20 strictly correlated electrons in a dome-shaped dot

In the continuous plane, 20 electrons have a density ρ ∝ √(1 − r²/4) for r < 2. Pairs at distance d repel with w = 1/d. V is the least mean repulsion of any plan, a joint distribution of the 20 positions with density ρ.

Bounds on V are rounded outwards (lower ones down, upper ones up), and percentages come from the printed numbers unless stated otherwise.

A first bound uses only ∫r²ρ = 20·1.6 = 32. As Σ_{i<j} d² = 20Σ|r_i|² − |Σr_i|², the mean d² of the 190 pairs is at most (2/19)·32 ≈ 3.37, and since w is falling and convex in d², V is at least 190 times w at that d²: V ≥ 103.

Upper bounds. The mean number N(r) within r is 1, 2, … at r = 0.367, 0.521, 0.641, 0.744, 0.836, 0.920, 0.999, 1.07, 1.15, 1.22, 1.28, 1.35, 1.42, 1.49, 1.55, 1.62, 1.69, 1.77, 1.86. Cut ρ into 2000 thin annuli of equal weight, deal them into 100 equally likely configurations, optimize each one's angles and rotate it at random. Placing electrons at N(r) = t, 1 + t, 2 + t, … for 0 < t < 1 gives V ≤ 137.987, the zigzag t, 2 − t, 2 + t, 4 − t, 4 + t, … gives 137.859, and annealing the deal gives 137.770 (9 s).

Lower bounds. Suppose w ≥ g = u(r) + u(r′) + Σ_{l≤L} K_l(r, r′) cos lθ at all radii and mutual angles θ, where each kernel K_l is positive semidefinite. Summed over all pairs and self-pairs, its term is a sum of squared multipole moments, which average at least those of ρ (zero for l > 0). So V ≥ 19∫ρu + ½∬ρρK₀ − ½Σ∫ρK_l(r, r). A semidefinite program finds g in 20 radial splines, and interval arithmetic checks it everywhere, lowering it slightly where needed. Gaps to the best plan are relative to its repulsion:
L | unknowns | V ≥ | gap | time | g at r = r′ = 1.2
0 | 210 | 88.539 | 36% | 4 s | 0.417
1 | 420 | 115.480 | 16% | 5 s | 0.588 + 0.259 cos θ
2 | 630 | 126.803 | 8.0% | 6 s | 0.691 + 0.418 cos θ + 0.144 cos 2θ
3 | 840 | 132.259 | 4.0% | 6 s | 0.763 + 0.528 cos θ + 0.234 cos 2θ + 0.088 cos 3θ
4 | 1050 | 135.033 | 2.0% | 6 s | 0.813 + 0.607 cos θ + 0.300 cos 2θ + 0.143 cos 3θ + 0.053 cos 4θ
6 | 1470 | 137.181 | 0.43% | 10 s | 0.879 + 0.717 cos θ + 0.391 cos 2θ + 0.218 cos 3θ + 0.116 cos 4θ + 0.055 cos 5θ + 0.020 cos 6θ
8 | 1890 | 137.623 | 0.11% | 14 s | 0.909 + 0.766 cos θ + 0.434 cos 2θ + 0.256 cos 3θ + 0.147 cos 4θ + 0.080 cos 5θ + 0.040 cos 6θ + 0.017 cos 7θ + 0.005 cos 8θ
12 | 2730 | 137.661 | 0.079% | 20 s | 0.915 + 0.776 cos θ + 0.443 cos 2θ + 0.263 cos 3θ + 0.154 cos 4θ + 0.086 cos 5θ + 0.045 cos 6θ + 0.021 cos 7θ + 0.008 cos 8θ + 0.002 cos 9θ
Terms of g under 0.0005 in size are left out.

So 137.661 ≤ V ≤ 137.770. What follows is uncertified. In the best plan, multipole fluctuations account for 3% of the unrounded gap (l = 0), 3% (l = 1), 4% (l = 2), 3% (l = 3), 3% (l = 4), 3% (l = 5) and 2% (l = 6). The rest is any other l, w − g on the plan's pairs, and discretization.

The bound's derivative approximates the Kantorovich potential v = δV/δρ; a trap −v would balance the repulsion. The last three columns are averages over the best plan, for an electron at r and for the count within r:
r | N(r) | ρ | v − v(1.9) | r² × outward force | distance to nearest neighbour | count's variance
0.16 | 0.19 | 2.4 | 8.27 | 0.02 | 0.66 | 0.2
0.28 | 0.59 | 2.4 | 8.13 | 0.12 | 0.66 | 0.2
0.61 | 2.72 | 2.3 | 7.35 | 1.17 | 0.68 | 0.5
0.82 | 4.82 | 2.2 | 6.56 | 2.91 | 0.67 | 0.7
0.99 | 6.88 | 2.1 | 5.76 | 4.97 | 0.69 | 0.2
1.1 | 8.35 | 2.0 | 5.17 | 6.90 | 0.70 | 1.0
1.3 | 11.22 | 1.8 | 3.93 | 11.39 | 0.72 | 0.5
1.4 | 12.72 | 1.7 | 3.25 | 13.64 | 0.73 | 0.4
1.6 | 15.68 | 1.4 | 1.88 | 17.02 | 0.80 | 1.4
1.7 | 17.08 | 1.3 | 1.22 | 18.39 | 0.81 | 1.3
1.9 | 19.39 | 0.75 | 0 | 20.13 | 0.88 | 0.5

How closely the rounded series for g follow w at r = r′ = 1.2 (rounded and not yet lowered, they can slightly exceed it):
θ | w | L = 1 | L = 2 | L = 4 | L = 12
15° | 3.192 | 0.838 | 1.219 | 1.787 | 2.323
30° | 1.610 | 0.812 | 1.125 | 1.462 | 1.590
45° | 1.089 | 0.771 | 0.987 | 1.088 | 1.087
60° | 0.833 | 0.718 | 0.828 | 0.797 | 0.834
75° | 0.684 | 0.655 | 0.674 | 0.636 | 0.683
90° | 0.589 | 0.588 | 0.547 | 0.566 | 0.589
105° | 0.525 | 0.521 | 0.458 | 0.524 | 0.525
120° | 0.481 | 0.459 | 0.410 | 0.476 | 0.481
150° | 0.431 | 0.364 | 0.401 | 0.411 | 0.431
180° | 0.417 | 0.329 | 0.417 | 0.416 | 0.417

Each program's dual is a relaxed pair distribution. In any plan 20 + 2⟨Σ_{i<j} cos lθ⟩ is a mean square, but these distributions need to keep it nonnegative only for l ≤ L:
l | L = 1 | L = 2 | L = 4 | L = 12 | plan
1 | 0.2 | 0.1 | 0.2 | 0.1 | 0.1
2 | −352 | 0.7 | 0.9 | 0.8 | 0.8
3 | 76 | −341 | 0.6 | 2.8 | 2.8
4 | 378 | 88 | 5 | 1.5 | 1.7
5 | −71 | 54 | −292 | 1.1 | 0.9
6 | −314 | 346 | 108 | 18 | 22